Conditions for an energy difference from 2-RDM bounds: 9 electrons in 6 orbitals of NC···Cl···SCH₃ with Cl 2.19 Å from C2 and 2.48 Å from S

The reacting complex NC···Cl···SCH₃, with Cl 2.19 Å from C2 and 2.48 Å from S, in a straight line. Its heavy atoms lie in the xy plane. We keep 9 electrons in 6 atom-centred combinations of ROHF/6-31G* orbitals of the doublet, and freeze the other 46. They are 1 = s(S), 2 = p(Cl→C2), 3 = sp(C2→Cl), 4 = pz(Cl), 5 = pz(S), 6 = p(S).

H = Σ h_pq E_pq + ½ Σ (pq|rs)(E_pq E_rs − δ_qr E_ps), where E_pq = a_p†a_q + b_p†b_q, and a and b annihilate up and down electrons. Our bounds are for this finite model, defined by these rounded integrals, with h_pq = h_qp, (pq|rs) = (qp|rs) = (rs|pq) and all others zero. All energies are in millihartree.
h11 = −3339, h22 = −2934, h33 = −2249, h44 = −2820, h55 = −2804, h66 = −2841, h12 = 57, h13 = −10, h16 = 130, h23 = −130, h26 = −96, h36 = −5, h45 = −19
(11|11) = 562, (11|22) = 214, (11|33) = 128, (11|44) = 209, (11|55) = 470, (11|66) = 473, (22|22) = 575, (22|33) = 335, (22|44) = 489, (22|55) = 199, (22|66) = 221, (33|33) = 717, (33|44) = 275, (33|55) = 124, (33|66) = 130, (44|44) = 534, (44|55) = 198, (44|66) = 215, (55|55) = 473, (55|66) = 421, (66|66) = 474
(12|12) = 2, (15|15) = 96, (16|16) = 96, (23|23) = 8, (24|24) = 33, (25|25) = 1, (26|26) = 3, (34|34) = 2, (36|36) = 1, (45|45) = 1, (46|46) = 3, (56|56) = 26
(11|12) = −7, (11|13) = −3, (11|16) = −9, (11|23) = −8, (11|36) = 6, (22|12) = 16, (22|16) = −43, (22|26) = −1, (22|36) = −3, (22|45) = −2, (33|12) = 12, (33|13) = −4, (33|16) = −16, (33|23) = 8, (33|26) = −3, (33|36) = 6, (33|45) = −3, (44|12) = 11, (44|16) = −39, (44|23) = −7, (44|26) = 1, (44|36) = −3, (44|45) = −1, (55|12) = −7, (55|13) = −2, (55|16) = −3, (55|23) = −7, (55|26) = −1, (55|36) = 5, (55|45) = −1, (66|12) = −10, (66|13) = −2, (66|16) = 1, (66|23) = −8, (66|26) = −1, (66|36) = 6
(12|16) = −1, (12|23) = 1, (12|26) = −1, (12|45) = −1, (13|16) = 2, (13|23) = 1, (14|24) = 1, (14|46) = −1, (14|56) = −1, (15|24) = −3, (15|25) = −2, (15|46) = −3, (15|56) = 1, (16|23) = 3, (16|26) = −10, (16|36) = 1, (16|45) = −4, (23|26) = −1, (23|45) = −1, (24|34) = −1, (24|46) = 2, (24|56) = 2, (26|45) = 1, (34|46) = −1, (35|56) = 1

Let Δ be the energy of the lowest triplet with 8 electrons less that of the lowest doublet with 9, which is an ionization energy within these orbitals. The difference of two lower bounds only estimates Δ. A rigorous window takes each lower bound against the other state's upper bound, so its width is the sum of the two gaps. Which conditions narrow it? The variational 2-RDM (two-electron reduced density matrix) lower bound, or bootstrap, is a semidefinite program. Its unknowns are the one- and two-body moments (expectation values), and it minimizes ⟨H⟩ under conditions that the true state meets. The moments that it finds, the minimizer, need not be those of any state. They can be taken real, and averaged over spin rotations and the changes of orbitals' signs that leave H unchanged. For an open shell, averaging over rotations makes the program smaller but the bound weaker. We start with the sum rules ⟨N⟩ = 9, ⟨E_pq N⟩ = 9⟨E_pq⟩ and ⟨S²⟩ = ¾ for the doublet, or ⟨N⟩ = 8, ⟨E_pq N⟩ = 8⟨E_pq⟩ and ⟨S²⟩ = 2 for the triplet, and with ⟨O†O⟩ ≥ 0 for every O that removes two electrons (the P condition), adds two (Q) or moves one (G). At each step we try further conditions, going on to larger ones, up to a limit, if none gains much. We shortlist them by their results, and from that list keep for both states the cheapest that narrows the window at least three quarters as much as the best. Where a cost differs between the states we give the larger.

For orbital 1, say, α1 = a1†a1, β1 = b1†b1, α1′ = 1 − α1, n1 = E11, m1 = 2 − n1, q1 = n1 − 1, S1 is its spin, and z1 and s1 project on zero and single occupation. Numbers are computed in floating point unless they are called proved. Proved bounds are rounded outwards. Unproved energies and gains can be off by 1 in their last digit, as we round them so that they add up. Working uses the printed numbers, an expectation value given without working uses the unrounded moments, and a 0 may be a small number rounded.

The upper bounds come from trial states. Their main configurations are given as the number of electrons in each orbital, with their weights rounded down.
With 9 electrons, the lowest doublet eigenvector is at −15751.987, with 211221 59.1%, 202221 14.8%, 220221 9.5%, 221220 8.2%, 212220 3.4%, 121221 1.8%.
With 8 electrons, the lowest triplet eigenvector is at −15381.389, with 211211 61.1%, 220211 13.6%, 202211 10.3%, 201212 3.1%, 211121 2.8%, 221210 2.4%.
They put Δ at 370.598.

Step 1. P, Q and G leave gaps of 7.057 and 8.664. So the difference of the two lower bounds has an error of −1.607, and the window on Δ has width 15.721.

We look at the doublet. We show a few of the moments, rounded, in units of 10⁻⁴. We mostly pick ones that differ a lot from the trial state's, or that a test below depends on.
moment | meaning | trial state | minimizer
m5 | holes in pz(S) | 9 | 4533
q6 | excess electrons in p(S) | −992 | 2865
s6 | p(S) singly occupied | 8641 | 5755
S2·S6 | spin correlation of p(Cl→C2) and p(S) | −1373 | −1505
S3·S6 | spin correlation of sp(C2→Cl) and p(S) | 1069 | 55
E54 | an electron from pz(Cl) to pz(S) | 3 | 948
E62 | an electron from p(Cl→C2) to p(S) | 3948 | 4526
Against the trial state, the minimizer changes the terms of H that move no electrons by +2.69. Among the others, it saves most on moving an electron from p(Cl→C2) to p(S) (−11.96), then an electron from pz(Cl) to pz(S) (−5.14), then an electron from sp(C2→Cl) to p(S) (−4.35).

To find the numbered tests, we scan thousands of simple inequalities at the minimizer, and pick a few that it breaks, favouring short ones with a large estimated gain.

(1) An odd number of electrons in s(S), p(Cl→C2), sp(C2→Cl) and p(S) leaves a net spin. With Y = m1 − q2 − q3 − q6 and T = S1 + S2 + S3 + S6, Y + 2Tz is odd, so its square is at least 1, and averaging over rotations gives 3Y² + 4T² ≥ 3.
⟨Y²⟩ = ⟨3 + m1 + 2 z1 − s2 − s3 − s6 − 2 m1q2 − 2 m1q3 − 2 m1q6 + 2 q2q3 + 2 q2q6 + 2 q3q6⟩ = 30000 + 309 + 2(5) − 6318 − 6937 − 5755 − 2(195) − 2(119) − 2(157) + 2(−2196) + 2(−947) + 2(415) = 4911
⟨T²⟩ = ⟨¾ s1 + ¾ s2 + ¾ s3 + ¾ s6 + 2 S1·S2 + 2 S1·S3 + 2 S1·S6 + 2 S2·S3 + 2 S2·S6 + 2 S3·S6⟩ = ¾(298) + ¾(6318) + ¾(6937) + ¾(5755) + 2(−85) + 2(−112) + 2(−54) + 2(−3808) + 2(−1505) + 2(55) = 3463
⟨3Y² + 4T² − 3⟩ = 3(4911) + 4(3463) − 30000 = −1415, which is impossible. The trial state gives 127.

We look at the triplet.
moment | meaning | trial state | minimizer
m4 | holes in pz(Cl) | 563 | 1390
s5 | pz(S) singly occupied | 9445 | 8818
m4q5 | holes in pz(Cl) times excess electrons in pz(S) | 554 | 1256
S3·S5 | spin correlation of sp(C2→Cl) and pz(S) | 616 | 876
E62 | an electron from p(Cl→C2) to p(S) | 3424 | 3771
Against the trial state, the minimizer changes the terms of H that move no electrons by −5.08. Among the others, it saves most on moving an electron from p(Cl→C2) to p(S) (−7.01), then an electron from pz(Cl) to pz(S) (−3.74).

(2) X = m4 − q5, or 3 less the electrons in pz(Cl) and pz(S), takes integer values, so X² ≥ X.
⟨X⟩ = ⟨m4 − q5⟩ = 1390 − 1173 = 217
⟨X²⟩ = ⟨1 + m4 + 2 z4 − s5 − 2 m4q5⟩ = 10000 + 1390 + 2(16) − 8818 − 2(1256) = 92
⟨½X(X − 1)⟩ = ½(92) − ½(217) = −62.5, which is impossible. The trial state gives 4.6.

Erdahl's T2 condition is ⟨O†O + OO†⟩ ≥ 0 for any sum O of products of a creator followed by two annihilators. The three-body terms cancel.
(3) This tests the amplitude for moving an electron from sp(C2→Cl) to p(S) with the T2 operators u = E53a2, v = E52a3 and w = E52a6, writing (u,v) for ⟨u†v + vu†⟩.
(u,u) = ⟨½ + ½ q2q3 − ½ q2q5 − ½ q3q5 − 2 S3·S5⟩ = 1826
(v,v) = ⟨½ + ½ q2q3 − ½ q2q5 − ½ q3q5 − 2 S2·S5⟩ = 4182
(w,w) = ⟨½ − ½ q2q5 + ½ q2q6 − ½ q5q6 − 2 S2·S5⟩ = 5091
(u,v) = ⟨−¼ − ¼ q2q3 + ¼ q2q5 + ¼ q3q5 − S2·S3 + S2·S5 + S3·S5⟩ = 3315
(u,w) = ⟨½ E23E62 − ½ E53E65⟩ = 723
(v,w) = ⟨½ E63q2 − ½ E63q5⟩ = −513
For O = 3u − 2v − w, (O,O) = 9(1826) + 4(4182) + 5091 − 12(3315) − 6(723) + 4(−513) = −7917, which is impossible. The trial state gives 3479.

T1 is like T2, but for products of three annihilators. T2′ extends T2 by letting each of its two squares add its own single annihilators, on any of the same orbitals, to O. Braces limit O to some orbitals. Three sets in braces give the orbitals for each of O's three factors. Doublet or quartet limits O to that spin. We can ask that a few orbitals have a positive reduced density matrix, with only the electron numbers and spins that the other orbitals can complete. Its higher moments are new unknowns, shared with any other condition on those orbitals.
A condition's cost is its number of Lagrange multipliers: one for an equation or inequality, and r(r + 1)/2 for each spin block with r rows, which makes 2034 for P, Q and G. Its gain is the rise in the bound when we add it and solve again.
To search for good orbitals for a type of condition, we estimate the gains of many choices for one state, solve with up to three of the most promising, and list the best for that state. Other candidates may just take the orbitals of a numbered test. In all we solve with 17 conditions, and list 9.
condition | cost | doublet's gain | triplet's gain | error | width
(1) alone | 1 | 0.544 | 0.827 | −1.324 | 14.350
(2) alone | 1 | 0.000 | 0.136 | −1.471 | 15.585
(3) with any coefficients | 6 | 0.000 | 0.848 | −0.759 | 14.873
density matrix of {4,5} | 14 | 0.000 | 0.136 | −1.471 | 15.585
T1 on {2,3,6} | 37 | 0.877 | 0.371 | −2.113 | 14.473
quartet T2 on {2,3,6} | 45 | 1.189 | 1.372 | −1.424 | 13.160
density matrix of {2,3,6} | 77 | 2.766 | 2.823 | −1.550 | 10.132
T2′ on {5}†{1,2}{3,6} | 181 | 0.067 | 1.175 | −0.499 | 14.479
T2 on {2,3,6}†{3}{1,2,6} | 216 | 1.011 | 1.753 | −0.865 | 12.957
We keep the density matrix of {2,3,6}, and the gaps become 4.291 and 5.841.

Step 2. The triplet has the larger gap.
moment | meaning | trial state | minimizer
m4 | holes in pz(Cl) | 563 | 1082
s5 | pz(S) singly occupied | 9445 | 8992
q2q6 | excess electrons in p(Cl→C2) times excess electrons in p(S) | −663 | −756
S3·S5 | spin correlation of sp(C2→Cl) and pz(S) | 616 | 761
E62 | an electron from p(Cl→C2) to p(S) | 3424 | 3574

The negative eigenvalues of the whole T1 matrix, over spin orbitals, add up to −1024 in those units, with most weight on products of the orbitals 235 (35%), 236 (14%), 234 (11%) and 224 (5%). Those of T2 add up to −5461, led by 5†23 (7%), 3†35 (4%), 2†35 (4%) and 3†25 (3%).

(4) This tests the amplitude for moving an electron from s(S) to p(S) with the T1 operators u = a2a3a6 and v = a1a2a3.
(u,u) = ⟨α2α3α6 + α2′α3′α6′⟩ = ⟨¼ + ¼ q2q3 + ¼ q2q6 + ¼ q3q6 + ⅓ S2·S3 + ⅓ S2·S6 + ⅓ S3·S6⟩ = 29
(v,v) = ⟨α1α2α3 + α1′α2′α3′⟩ = ⟨¼ + ¼ q2 + ¼ q3 − ¼ m1q2 − ¼ m1q3 + ¼ q2q3 + ⅓ S1·S2 + ⅓ S1·S3 + ⅓ S2·S3⟩ = 365
(u,v) = ⟨−a6†a1 + a6†a1α2 + a6†a1α3⟩ = ⟨−⅙ E61 + ⅙ E61q2 + ⅙ E61q3 − ⅙ E21E62 − ⅙ E31E63⟩ = 139
For O = 3u − v, (O,O) = 9(29) + 365 − 6(139) = −208, which is impossible. The trial state gives 108. Mixing in 208/316 ≈ 66% of the trial state would repair it, so alone it can close at most that much of the gap.

(5) This tests the amplitude for moving an electron from s(S) to p(Cl→C2) with the T2 operators u = E53a2, v = E52a3 and w = E51a3.
(u,u) = ⟨½ + ½ q2q3 − ½ q2q5 − ½ q3q5 − 2 S3·S5⟩ = 2077
(v,v) = ⟨½ + ½ q2q3 − ½ q2q5 − ½ q3q5 − 2 S2·S5⟩ = 4086
(w,w) = ⟨½ + ½ q3 − ½ q5 − ½ m1q3 + ½ m1q5 − ½ q3q5 − 2 S1·S5⟩ = 4268
(u,v) = ⟨−¼ − ¼ q2q3 + ¼ q2q5 + ¼ q3q5 − S2·S3 + S2·S5 + S3·S5⟩ = 3212
(u,w) = ⟨½ E31E23 − ½ E51E25⟩ = 720
(v,w) = ⟨½ E21 + ½ E21q3 + E51E25⟩ = −202
For O = 4u − 3v − w, (O,O) = 16(2077) + 9(4086) + 4268 − 24(3212) − 8(720) + 6(−202) = −9786, which is impossible. The trial state gives 6512.

We solve with 25 conditions, and list 10. From a long list like this one we also drop some at random, but never the best of all for that state.
condition | cost | doublet's gain | triplet's gain | error | width
(4) alone | 1 | 0.142 | 0.064 | −1.628 | 9.926
(4) with any coefficients | 3 | 0.142 | 0.067 | −1.625 | 9.923
(5) with any coefficients | 6 | 0.000 | 0.414 | −1.136 | 9.718
T2 on {5}†{3}{1,2} | 13 | 0.000 | 0.460 | −1.090 | 9.672
quartet T2 on {1,2,3} | 45 | 0.020 | 0.004 | −1.566 | 10.108
density matrix of {2,3,5} | 77 | 0.472 | 0.806 | −1.216 | 8.854
T2 on {5}†{2,3,6}{1,2,3,6} | 141 | 0.167 | 1.010 | −0.707 | 8.955
T2′ on {2,3,6}†{5}{2,3,6} | 396 | 0.159 | 0.568 | −1.141 | 9.405
T2 on {2,3,5} | 423 | 0.000 | 0.437 | −1.113 | 9.695
density matrix of {2,3,5,6} | 426 | 2.676 | 3.455 | −0.771 | 4.001
We keep the density matrix of {2,3,5,6}, and the gaps become 1.615 and 2.386.

Step 3. The triplet has the larger gap.
moment | meaning | trial state | minimizer
m4 | holes in pz(Cl) | 563 | 725
q5 | excess electrons in pz(S) | 554 | 694
E62 | an electron from p(Cl→C2) to p(S) | 3424 | 3497
E63n6 | an electron from sp(C2→Cl) to p(S), times electrons in p(S) | 988 | 932
E23E62 | electrons from sp(C2→Cl) to p(Cl→C2) and from p(Cl→C2) to p(S) | 2427 | 2577

(6) This tests the amplitude for moving an electron from sp(C2→Cl) to p(S) with the T1 operators u = a2a6b6, v = a2a3b6 and w = a1a2b6.
(u,u) = ⟨α2α6β6 + α2′α6′β6′⟩ = ⟨½ − ½ s6 + ½ q2q6⟩ = 151
(v,v) = ⟨α2α3β6 + α2′α3′β6′⟩ = ⟨¼ + ¼ q2q3 + ¼ q2q6 + ¼ q3q6 + ⅓ S2·S3 − ⅓ S2·S6 − ⅓ S3·S6⟩ = 258
(w,w) = ⟨α1α2β6 + α1′α2′β6′⟩ = ⟨¼ + ¼ q2 + ¼ q6 − ¼ m1q2 − ¼ m1q6 + ¼ q2q6 + ⅓ S1·S2 − ⅓ S1·S6 − ⅓ S2·S6⟩ = 2850
(u,v) = ⟨−a6†a3 + a6†a3α2 + a6†a3β6⟩ = ⟨−⅓ E63 + ½ E63n6 + ⅙ E63q2 − ⅙ E23E62⟩ = −158
(u,w) = ⟨a6†a1 − a6†a1α2 − a6†a1β6⟩ = ⟨⅓ E61 − ½ E61n6 − ⅙ E61q2 + ⅙ E21E62⟩ = −245
(v,w) = ⟨a3†a1 − a3†a1α2 − a3†a1β6⟩ = ⟨−⅙ E31q2 − ⅓ E31q6 + ⅙ E21E32 − ⅙ E61E36⟩ = −299
For O = 6u + 5v + w, (O,O) = 36(151) + 25(258) + 2850 + 60(−158) + 12(−245) + 10(−299) = −674, which is impossible. The trial state gives 827. So alone it can close at most 674/1501 ≈ 45% of the gap.

We solve with 11 conditions, and list 6.
condition | cost | doublet's gain | triplet's gain | error | width
(6) alone | 1 | 0.000 | 0.034 | −0.737 | 3.967
T1 on {1,2,3,6} | 220 | 0.143 | 0.243 | −0.671 | 3.615
T2′ on {4,5}†{2}{1,3,6} | 321 | 0.000 | 0.322 | −0.449 | 3.679
T2 on {1,2,3} | 423 | 0.000 | 0.023 | −0.748 | 3.978
density matrix of {1,2,3,6} | 426 | 0.585 | 1.123 | −0.233 | 2.293
T2 on {4,5}†{2,3,6}{1,2,3,6} | 543 | 0.057 | 0.615 | −0.213 | 3.329
We keep the density matrix of {1,2,3,6}, and the gaps become 1.030 and 1.263.

Step 4. The triplet has the larger gap.
moment | meaning | trial state | minimizer
m4 | holes in pz(Cl) | 563 | 660
s5 | pz(S) singly occupied | 9445 | 9369
S2·S4 | spin correlation of p(Cl→C2) and pz(Cl) | 3 | 37
E54 | an electron from pz(Cl) to pz(S) | 2136 | 2272
E62 | an electron from p(Cl→C2) to p(S) | 3424 | 3467

We solve with 24 conditions, and list 10.
condition | cost | doublet's gain | triplet's gain | error | width
quartet T2 on {1,2,3} | 45 | 0.000 | 0.000 | −0.233 | 2.293
T2 on {1,2,3} | 423 | 0.000 | 0.000 | −0.233 | 2.293
density matrix of {3,4,5,6} | 426 | 0.634 | 0.275 | −0.592 | 1.384
density matrix of {1,2,5,6} | 426 | 0.038 | 0.572 | +0.301 | 1.683
T2 on {4,5}†{2,3,6}{1,2,3,6} | 543 | 0.045 | 0.269 | −0.009 | 1.979
T1 on {1,2,3,4,6} | 875 | 0.034 | 0.113 | −0.154 | 2.146
T1 on {2,3}{1,3,4,6}{1,2,4,5,6} | 1264 | 0.049 | 0.253 | −0.029 | 1.991
quartet T2 on {1,2,4,5,6} | 1275 | 0.000 | 0.008 | −0.225 | 2.285
all of T1 | 2695 | 0.171 | 0.339 | −0.065 | 1.783
quartet T2 on {1,2,3,4,5}†{1,3,4,5,6}{2,3,4,5,6} | 2850 | 0.007 | 0.046 | −0.194 | 2.240
We keep the density matrix of {3,4,5,6}, and the gaps become 0.396 and 0.988. The window is narrower, but the two errors cancel less well than before.

For comparison, P, Q and G would leave 4.740 and 4.833 with all of T1 at a cost of 2695, or 0.268 and 0.670 with all of T2′ at a cost of 30201.

For the member of the multiplet with Sz = S, which S₊ annihilates, instead of the average over rotations, P, Q and G alone would cost 5772 and leave an energy gap of 2.448 for the doublet and 1.333 for the triplet.

For the conditions that we kept, the Lagrange multipliers write H as a constant plus terms with nonnegative expectation values (a sum-of-squares certificate, too long to print). Rounding them and the trial states, checking in exact arithmetic and rounding the result outwards proves −15752.384 ≤ E(doublet) ≤ −15751.986 and −15382.378 ≤ E(triplet) ≤ −15381.388.
So 369.608 ≤ Δ ≤ 370.996.